Is there a complete gap above band 8 of a tetragonal lattice with space group P4₂nm?

An atom in the infinite continuum has H = −∇² + V with

V = 1.5 (cos x cos z + cos y cos z) + 1.5 (cos x sin z + cos y sin z) − 2 sin x sin y cos z.

The coordinates are the phases bᵢ·r of the cell's reciprocal basis, so ∇² = ∂x² + ∂y² + 0.75∂z², with energies in units of ħ²b₁²/2m. Reciprocal vectors G = (h, j, l) have integer entries, and |G|² = h² + j² + 0.75l². Bound Δ = min E₉(k) − max E₈(k), over the whole Brillouin zone of the primitive cell.

Bounds are rounded outwards (lower ones down, upper ones up), and squared distances are rounded up. Percentages and bounds on Δ come from the printed numbers, unless marked “before rounding” or “by slope”.

Term by term V ≥ −(1.5×2 + 1.5×2 + 2×1) = −8, and subdividing the cell proves V ≥ v = −4.25. Treated as separate oscillators (uncertified), the wells give Δ ≈ 0.14.

well at (in units of π) | per primitive cell | V | curvatures κ | quanta √(2κ) | lowest level
(0, 0, 5/4) | 2 | −4.24 | 0.707, 3.18, 3.54 | 1.19, 2.52, 2.66 | −1.06

Symmetry and time reversal leave 1/16 of the zone, a polyhedron with corners Γ = (0, 0, 0), Z = (0, 0, 1/2), X = (1/2, 0, 0), R = (1/2, 0, 1/2), M = (1/2, 1/2, 0) and A = (1/2, 1/2, 1/2), where |k|² ≤ 11/16. Plane waves up to a cutoff give upper bounds. On the rest H(k) ≥ d(G) = (|G| − |k|max)² − 4.25. If every d exceeds 1.2, subtracting Σ V|G⟩⟨G|V/(d − 1.2) over them (Schur) gives a lower matrix, whose levels below 1.2 are lower bounds at every k. Where a coarse search puts the edges, the two matrices give:

G² up to | waves | least d | E₈ at (1/4, 0, 0) | E₉ at Γ
3 | 29 | (√4 − 0.829)² − 4.25 ≈ −2.9 | ≤ 1.0752, no lower bound | ≤ 1.0001, no lower bound
5.75 | 81 | (√6.75 − 0.829)² − 4.25 ≈ −1.1 | ≤ 0.7719, no lower bound | ≤ 0.7891, no lower bound
9.75 | 147 | (√10 − 0.829)² − 4.25 ≈ 1.19 | ≤ 0.6623, no lower bound | ≤ 0.7514, no lower bound
14.75 | 277 | (√15.75 − 0.829)² − 4.25 ≈ 5.6 | [0.6461, 0.6492] | [0.7373, 0.7409]
20 | 455 | (√20.75 − 0.829)² − 4.25 ≈ 9.6 | [0.64809, 0.64822] | [0.739705, 0.739794]

With 455 waves, the symmetry points and corners show that Δ ≤ 0.7398 − 0.6188 = 0.121:

k | levels for V = 0 | lower bands, roughly | E₈ | E₉
Γ | 0, 3/4 (×2), 1 (×4), 7/4 (×8) | −1.405, −1.327, −0.200, −0.200, 0.147, 0.557, 0.575 | [0.5748, 0.5749] | [0.7397, 0.7398]
Z | 3/16 (×2), 19/16 (×8) | −1.367, −1.367, −0.196, −0.196, 0.278, 0.278, 0.553 | [0.5532, 0.5534] | [0.9532, 0.9533]
X | 1/4 (×2), 1 (×4), 5/4 (×4) | −1.358, −1.358, −0.253, −0.253, 0.273, 0.273, 0.524 | [0.5239, 0.5242] | [0.9966, 0.9969]
R | 7/16 (×4), 23/16 (×8) | −1.357, −1.357, −0.267, −0.267, 0.288, 0.288, 0.619 | [0.6188, 0.6192] | [0.7848, 0.7851]
M | 1/2 (×4), 5/4 (×8) | −1.347, −1.347, −0.317, −0.317, 0.404, 0.404, 0.406 | [0.4058, 0.4061] | [0.9797, 0.9799]
A | 11/16 (×8), 35/16 (×8) | −1.360, −1.332, −0.303, −0.303, 0.239, 0.312, 0.313 | [0.6152, 0.6157] | [0.9844, 0.9849]

In between, use that H(k) − |k|² is affine in k. Cut the domain into eight cells and freeze the eight lowest states of each centre. Their top Ritz value is at least E₈ and convex in k, so the corners prove E₈ ≤ 0.9296:

corners (worst 6 cells) | top Ritz value there
(1/4, 1/4, 1/4), X, R, A | 0.6571, 0.8627, 0.7690, 0.9296
Γ, X, R, (1/4, 1/4, 1/4) | 0.9126, 0.6911, 0.7989, 0.6911
(1/4, 1/4, 1/4), X, M, A | 0.6633, 0.8605, 0.5728, 0.9087
Γ, X, (1/4, 1/4, 0), (1/4, 1/4, 1/4) | 0.8742, 0.6975, 0.6381, 0.7008
Γ, Z, R, (1/4, 1/4, 1/4) | 0.7830, 0.7008, 0.7982, 0.7925
(1/4, 1/4, 1/4), (1/4, 1/4, 1/2), R, A | 0.6767, 0.6829, 0.7800, 0.7935

For E₉, cut the domain afresh, and in each cell add to the lower matrix a large multiple of the projector on the centre's eight lowest states. That has rank eight, so the least eigenvalue μ is still at most E₉. For any point c, μ − |k − c|² is concave in k, so its least value at the corners bounds the whole cell. With rounded entries this gives E₉ ≥ 0.5351:

corners (worst 6 cells) | μ there | c | squared distance to c | least difference
Γ, Z, R, (1/4, 1/4, 1/4) | 0.6133, 0.8684, 0.6823, 0.8020 | (0.21, 0, 0.21) | 0.0772, 0.1072, 0.1472, 0.0653 | 0.5351
Γ, X, (1/4, 1/4, 0), (1/4, 1/4, 1/4) | 0.5486, 0.8904, 0.9323, 0.9021 | Γ | 0, 0.2500, 0.1250, 0.1719 | 0.5486
Γ, X, (1/4, 0, 1/4), (1/4, 1/4, 1/4) | 0.5639, 0.9207, 0.7955, 0.8749 | Γ | 0, 0.2500, 0.1094, 0.1719 | 0.5639
(1/4, 1/4, 1/4), Z, R, A | 0.8958, 0.7664, 0.6615, 0.7542 | (0.35, 0.16, 0.5) | 0.0650, 0.1481, 0.0481, 0.1381 | 0.6134
(1/4, 1/4, 1/4), X, R, A | 0.9043, 0.7834, 0.6427, 0.7668 | (0.5, 0.13, 0.44) | 0.1040, 0.1621, 0.0196, 0.1396 | 0.6213
(1/4, 1/4, 1/4), X, M, A | 0.8944, 0.7433, 0.8502, 0.8131 | (0.5, 0.21, 0.21) | 0.0653, 0.0772, 0.1172, 0.1472 | 0.6659

Conversely, E₈ ≥ 0.68414 at about (0.109, 0.102, 0) and E₉ ≤ 0.73521 at (3/32, 0, 0), both found by the bisection below, so Δ ≤ 0.05107. The slack is the distance to that, as a share of its size. Now bisect the worst cell repeatedly, each half keeping its parent's bound if that is better. Here the corner values and distances aren't rounded. For comparison, the last column uses only that √(E + 4.25) has slope at most 1 in k, with at least as many cells.

cells | max E₈ ≤ | min E₉ ≥ | Δ ≥ | slack | time | Δ ≥, by slope
3 + 3 | 1.1080 | 0.3942 | −0.7138 | 1498% | 2.6 s | −3.9080
8 + 8 | 0.9296 | 0.5357 | −0.3939 | 871% | 9.1 s | −2.9449
40 + 40 | 0.7430 | 0.7061 | −0.0369 | 172% | 48 s | −1.6968
200 + 200 | 0.6911 | 0.7340 | 0.0429 | 16% | 210 s | −0.8208
800 + 800 | 0.68432 | 0.73511 | 0.05079 | 0.55% | 840 s | −0.4191

So 0.05079 ≤ Δ ≤ 0.05107, and the gap is complete. Before rounding, the cutoff's uncertainty in the two levels behind the upper bound makes up 70% of this interval. Discarding the cells whose bounds rule them out puts the maximum within 0.14 of (0.109, 0.102, 0) and the minimum within 0.098 of (3/32, 0, 0), up to symmetry. The symmetry points and corners alone overestimate Δ by at least 0.7397 − 0.6192 − 0.05107 = 0.06943. The oscillator estimate is about 2.7 to 2.8 times the gap.

The same proof at other depths gives:

V scaled by | max E₈ | min E₉ | Δ
0.25 | [1.4936, 1.5041] | [1.2321, 1.2344] | [−0.2720, −0.2592]
0.5 | [1.2932, 1.3120] | [1.1199, 1.1202] | [−0.1921, −0.1730]
0.75 | [1.0409, 1.0557] | [0.9122, 0.9123] | [−0.1435, −0.1286]
1 | [0.68414, 0.68432] | [0.73511, 0.73521] | [0.05079, 0.05107]

The gap opens between 0.75 and 1 times this depth.